Lower bounds from smaller clusters, for charges (+2, +2, −1, −1, −1) of masses (1, 1, 1, 1, 1) in a plane

Five point charges move in a continuous plane, with H = Σ pᵢ²/2mᵢ + Σᵢ<ⱼ qᵢqⱼ/rᵢⱼ and ħ = 1. Particles 1 to 5 have charges +2, +2, −1, −1, −1 and masses 1, 1, 1, 1, 1. E is the bottom of the spectrum, at zero total momentum. No exclusion principle is imposed, as if identical particles were bosons or all had different internal states. Labels such as 13 name groups of particles. Bound E by splitting H.

Bounds are rounded outwards (lower ones down, upper ones up). Gaps, and percentages of them, come from the printed numbers.

If H is split into pieces, E is at least the sum of their ground energies. An attraction −g/r with kinetic energy νk²/2, where the momentum k is conjugate to the separation, has the ground energy −2g²/ν. An isolated pair has ν = 1/mᵢ + 1/mⱼ:
attracting pairs | g | ν | energy alone
13, 14, 15, 23, 24, 25 | 2 | 2 | −4

Drop the repulsions (12, 34, 35, 45) and divide each particle's kinetic energy equally among its attractions. Rounded down, the pairs get ν₁₃ = ν₁₄ = ν₁₅ = ν₂₃ = ν₂₄ = ν₂₅ = 5/6, so E ≥ −2[6 × 4/(5/6)] = −57.600. Tuning the shares was found to gain under 1%.

At zero total momentum p₁ can be eliminated, and any combination Σcₙpₙ with cⱼ − cᵢ = 1 (and c₁ = 0) is conjugate to the separation of i and j. A semidefinite program picks
k₁₃ = 0.51p₂ + p₃ + 0.376p₄ + 0.376p₅, ν₁₃ = 1.281
k₁₄ = 0.51p₂ + 0.376p₃ + p₄ + 0.376p₅, ν₁₄ = 1.281
k₁₅ = 0.51p₂ + 0.376p₃ + 0.376p₄ + p₅, ν₁₅ = 1.281
k₂₃ = −0.51p₂ + 0.49p₃ − 0.134p₄ − 0.134p₅, ν₂₃ = 1.281
k₂₄ = −0.51p₂ − 0.134p₃ + 0.49p₄ − 0.134p₅, ν₂₄ = 1.281
k₂₅ = −0.51p₂ − 0.134p₃ − 0.134p₄ + 0.49p₅, ν₂₅ = 1.281
To three decimals, Σνk² is 1.999p₂² + 1.997p₃² + 1.997p₄² + 1.997p₅² + 1.999p₂·p₃ + 1.999p₂·p₄ + 1.999p₂·p₅ + 1.998p₃·p₄ + 1.998p₃·p₅ + 1.998p₄·p₅, and twice the kinetic energy is 2p₂² + 2p₃² + 2p₄² + 2p₅² + 2p₂·p₃ + 2p₂·p₄ + 2p₂·p₅ + 2p₃·p₄ + 2p₃·p₅ + 2p₄·p₅. Unrounded, the latter minus the former is positive semidefinite. So E ≥ −2[6 × 4/1.281] ≥ −37.471.

A triple can also keep part of a repulsion. Each takes a positive part of the kinetic form, which fixes its three ν (rounded here, with their shares of the isolated values; the rest of each is spent in triples that lack that pair). Its energy is at least inf (hφ)/φ for its Hamiltonian h and any φ > 0 (Barta). Here log φ is a polynomial of 255 terms in compactified distances, and Bernstein expansions verify the infimum. With optimized shares:
134 (and likewise 135, 145, 234, 235, 245): potential −0.43/r₁₃ − 0.43/r₁₄ + 0.5/r₃₄, with ν₁₃ = 0.3681 (18%), ν₁₄ = 0.3681 (18%), ν₃₄ = 0.0606 (3.0%). Its pair 13 alone would have −1.005, and the triple is above −1.1252.
123 (and likewise 124, 125): potential −1.14/r₁₃ − 1.14/r₂₃ + (4/3)/r₁₂, with ν₁₃ = 0.9904 (50%), ν₂₃ = 0.9904 (50%), ν₁₂ = 0.1343 (6.7%). Its pair 13 alone would have −2.624, and the triple is above −2.9512.
So E ≥ −6 × 1.1252 − 3 × 2.9512 ≥ −15.605.

From above, 300 correlated Gaussians give E ≤ −11.692, in ball arithmetic. Relative to that energy:
pieces | E ≥ | gap | seconds
pairs, equal shares | −57.600 | 393% | –
pairs, mixed momenta | −37.471 | 220% | 0.02
triples | −15.605 | 33% | 89
Thus −15.605 ≤ E ≤ −11.692, from the row for triples. Triples close 85% of the gap that pairs leave.

The rest is uncertified. The triples' own trial energies add up to −15.501, so up to about 2.7% of their gap comes from bounding them, and the rest from the splitting. With the repulsions dropped, the best triples would give about −35.8. In the Gaussian state the repulsion is 6.36 (12) and 5.97 (34, 35, 45), or 48% of the pairs' gap of 25.779. Each triple's mean in that state exceeds its bound. The last column is the loss, relative to |E|, of the best splitting without that triple and its copies.
triple | mean | excess, over all copies | loss without it
134 (×6) | −0.6866 | 2.6316 | 51%
123 (×3) | −2.5245 | 1.2801 | 80%

The relaxations' optimal ⟨1/r⟩, beside the Gaussian state's:
pairs | coupling | pairs' optimum | triples' optimum | Gaussians
12 | +4 | dropped | 1.4 | 1.59
13, 14, 15, 23, 24, 25 | −2 | 6.25 | 3.4 | 2.98
34, 35, 45 | +1 | dropped | 1.4 | 1.99